Thermal magnetization of the spin-½ transverse-field Ising antiferromagnet on the triangular lattice at T = 10

The infinite triangular lattice has a site at each integer (x,y). Bonds join sites that differ by (1,0), (0,1) or (1,−1). Each site has Pauli matrices X, Y, Z, and H is the sum of XᵢXⱼ over bonds and −4 Zᵢ over sites. Bound ⟨Z₁⟩, where spin 1 is on the site at (0,0), in any equilibrium state at temperature T = 10 that has all of H's symmetries.

Bounds are rounded outwards (lower ones down, upper ones up), unless marked "about". Gaps come from the printed numbers.

In equilibrium no local operator a can lower the free energy, which gives the energy–entropy balance ⟨a†[H,a]⟩/T ≥ ⟨a†a⟩ ln(⟨a†a⟩/⟨aa†⟩). The right side is convex, and so at least its tangent (1 + t)⟨a†a⟩ − c⟨aa†⟩ whenever c ≥ eᵗ.

Number the nearby sites 2 = (1,0), 3 = (−1,0), 4 = (0,1), 5 = (0,−1), 6 = (1,−1), 7 = (−1,1), 8 = (2,0), 9 = (1,1), 10 = (2,−1). Then [H, X₁] = −8iY₁ and [H, Z₁] = −2iY₁X₂ − 2iY₁X₃ − 2iY₁X₄ − 2iY₁X₅ − 2iY₁X₆ − 2iY₁X₇, and so on. Symmetry, with complex conjugation, reduces the averages needed below to m₁ = ⟨Z₁⟩ and m₂ = ⟨X₁X₂⟩. Each inequality is scaled to whole numbers.

For a lower bound:
a = X₂ + iY₂ has ⟨a†a⟩ = 2 − 2m₁, ⟨aa†⟩ = 2 + 2m₁ and ⟨a†[H,a]⟩ = −16 + 16m₁ − 12m₂, and with t = −1/2, c = 5/8 gives −27 + 77m₁ − 24m₂ ≥ 0.
The positive operator (1 + X₂X₄)(1 + X₁X₄) gives 1 + 3m₂ ≥ 0.
Added with weights 1, 8, these make −19 + 77m₁ ≥ 0. So m₁ ≥ 19/77, about 0.247.

For an upper bound:
a = X₂ − iY₂ has ⟨a†a⟩ = 2 + 2m₁, ⟨aa†⟩ = 2 − 2m₁ and ⟨a†[H,a]⟩ = 16 + 16m₁ − 12m₂, and with t = 1, c = 11/4 gives 31 − 79m₁ − 12m₂ ≥ 0.
The positive operator (1 + X₂X₄)(1 + X₁X₄) gives 1 + 3m₂ ≥ 0.
Added with weights 1, 4, these make 35 − 79m₁ ≥ 0. So m₁ ≤ 35/79, about 0.443.

Imposing this for every a on k connected sites, at 12 equally spaced t up to ±1.1, with stationarity and positive density matrices on k + 1 sites, is a semidefinite program. Gaps are relative to the last interval's midpoint, 0.370.
k | shapes of k sites | unknown averages | m₁ ≥ | m₁ ≤ | gap | time
1 | 1 | 4 | 0.194 | 0.500 | 83% | 0.09 s
2 | 1 | 23 | 0.316 | 0.402 | 23% | 0.2 s
3 | 3 | 168 | 0.348 | 0.392 | 12% | 4 s

At k = 3, the range is [−0.963, 0.983] without the balance inequalities, [0.348, 0.764] with only the negative t, [0.255, 0.392] with only the positive t, and [0.340, 0.393] with four t up to ±0.9. Leaving out stationarity gives [0.339, 0.393]. At other temperatures, with the t spaced to suit, it is [0.097, 0.102] at T = 40, [0.190, 0.202] at T = 20, [0.552, 0.676] at T = 5 and [0.749, 0.921] at T = 5/2.